The order of the levels of a charge with two screening lengths

In the continuum in three dimensions, H = −½∇² + V(r) in atomic units, with V(r) = −(12e^(−r) + 2e^(−10r))/r. A level's label starts with its number of radial nodes plus ℓ + 1. In what order do the lowest levels come, and how short a proof does each step have?

Bounds are rounded outwards (lower ones down, upper ones up), and each staircase's heights away from the curve that it bounds, sometimes with an extra margin. Gaps between levels come from the printed numbers.

At a fixed energy ε, w = √r times the radial function obeys w″ = Qw in the variable ln r, with Q = (ℓ + ½)² + 2r²(V − ε). By Sturm's theorem its zeros count the sector's levels below ε, and raising Q can only remove zeros. So a staircase above Q can prove that one level is below ε, and a staircase below Q that the next is above. The table lists consecutive levels from a validated integration, with the running number of states, not counting spin. It then gives the gap to the next level, between the middles of their intervals and relative to the lower one's binding energy, a separating ε, and the fewest steps found for the two staircases, with at most 60 each and round radii.

level | E between | states | gap | ε | steps
1s | −73.91 and −73.90 | 1 | 87% | −29 | 5 + 4
2s | −9.733 and −9.732 | 2 | 11% | – | none found
2p | −8.693 and −8.692 | 5 | 86% | −5 | 7 + 6
3s | −1.190 and −1.189 | 6 | 29% | – | none found
3p | −0.8502 and −0.8501 | 9 | 63% | −0.5 | 21 + 13
3d | −0.3187 and −0.3186 | 14 | – | – | –

Two of these pairs of staircases are written out below. On a step of height ±k², let a be k times its length in ln r. Then y = w′/w becomes k(y + k tanh a)/(k + y tanh a) for +k², and k(y − k tan a)/(k + y tan a) for −k². A finite first step starts w at y = k, and the last step adds a zero if it's entered with y < −k. A wall is an infinitely high step, which starts w at zero or ends the count. Each row gives the radius where a step ends, its height (proved in interval arithmetic), a, the new y and the zeros so far. The proof itself uses unrounded a and y.

For 2p < −5, Q = 2.25 + 10r² − 24r e^(−r) − 4r e^(−10r), and a staircase above Q must give at least one zero:
r | height | a | y | zeros
0.099 | 2.26 | – | 1.503 | 0
0.175 | 0.05 | 0.1274 | 0.8271 | 0
0.27 | −1.09 | 0.4527 | 0.2305 | 0
0.6 | −2.04 | 1.140 | −2.132 | 0
0.81 | 0.17 | 0.1237 | −5.726 | 0
1.4 | 13.57 | 2.016 | 4.340 | 1
∞ | wall | – | – | 1

For 3s > −5, Q = 0.25 + 10r² − 24r e^(−r) − 4r e^(−10r), and a staircase below Q must give at most two zeros:
r | height | a | y | zeros
0.0069 | 0.06 | – | 0.2449 | 0
0.0215 | −0.32 | 0.6429 | −0.1350 | 0
0.05 | −0.99 | 0.8397 | −1.466 | 0
0.2 | −3.39 | 2.552 | −0.1539 | 1
1 | −4.64 | 3.467 | −0.9020 | 2
∞ | 1.42 | – | k ≈ 1.192 | 2

For 3p < −0.5, Q = 2.25 + r² − 24r e^(−r) − 4r e^(−10r), and a staircase above Q must give at least two zeros:
r | height | a | y | zeros
0.05 | 2.26 | – | 1.503 | 0
0.085 | 0.99 | 0.5280 | 1.147 | 0
0.115 | 0.24 | 0.1481 | 0.9066 | 0
0.145 | −0.34 | 0.1352 | 0.6829 | 0
0.175 | −0.87 | 0.1754 | 0.4582 | 0
0.205 | −1.36 | 0.1845 | 0.2241 | 0
0.235 | −1.82 | 0.1843 | −0.02651 | 0
0.27 | −2.24 | 0.2078 | −0.3433 | 0
0.31 | −2.69 | 0.2266 | −0.7580 | 0
0.37 | −3.16 | 0.3145 | −1.552 | 0
0.65 | −3.78 | 1.096 | 9.677 | 1
1.05 | −5.46 | 1.121 | 0.5060 | 1
1.25 | −4.78 | 0.3812 | −0.3388 | 1
1.4 | −4.07 | 0.2286 | −0.8411 | 1
1.6 | −2.94 | 0.2290 | −1.401 | 1
1.8 | −1.65 | 0.1513 | −1.915 | 1
2.05 | 0.12 | 0.04505 | −2.529 | 1
2.4 | 2.79 | 0.2633 | −3.439 | 1
3 | 7.67 | 0.6180 | −6.041 | 1
5.1 | 27.52 | 2.784 | 5.848 | 2
∞ | wall | – | – | 2

For 3d > −0.5, Q = 6.25 + r² − 24r e^(−r) − 4r e^(−10r), and a staircase below Q must give no zeros:
r | height | a | y | zeros
0.2 | 2.25 | – | 1.500 | 0
0.28 | 1.18 | 0.3655 | 1.268 | 0
0.35 | 0.41 | 0.1429 | 1.060 | 0
0.41 | −0.14 | 0.05920 | 0.8890 | 0
0.49 | −0.73 | 0.1523 | 0.6535 | 0
0.57 | −1.17 | 0.1636 | 0.4319 | 0
0.66 | −1.51 | 0.1801 | 0.1956 | 0
1.15 | −1.75 | 0.7346 | −0.8815 | 0
1.35 | −1.17 | 0.1734 | −1.249 | 0
1.55 | −0.33 | 0.07936 | −1.566 | 0
1.85 | 0.75 | 0.1532 | −1.978 | 0
2.35 | 2.69 | 0.3924 | −2.485 | 0
∞ | 6.39 | – | k ≈ 2.528 | 0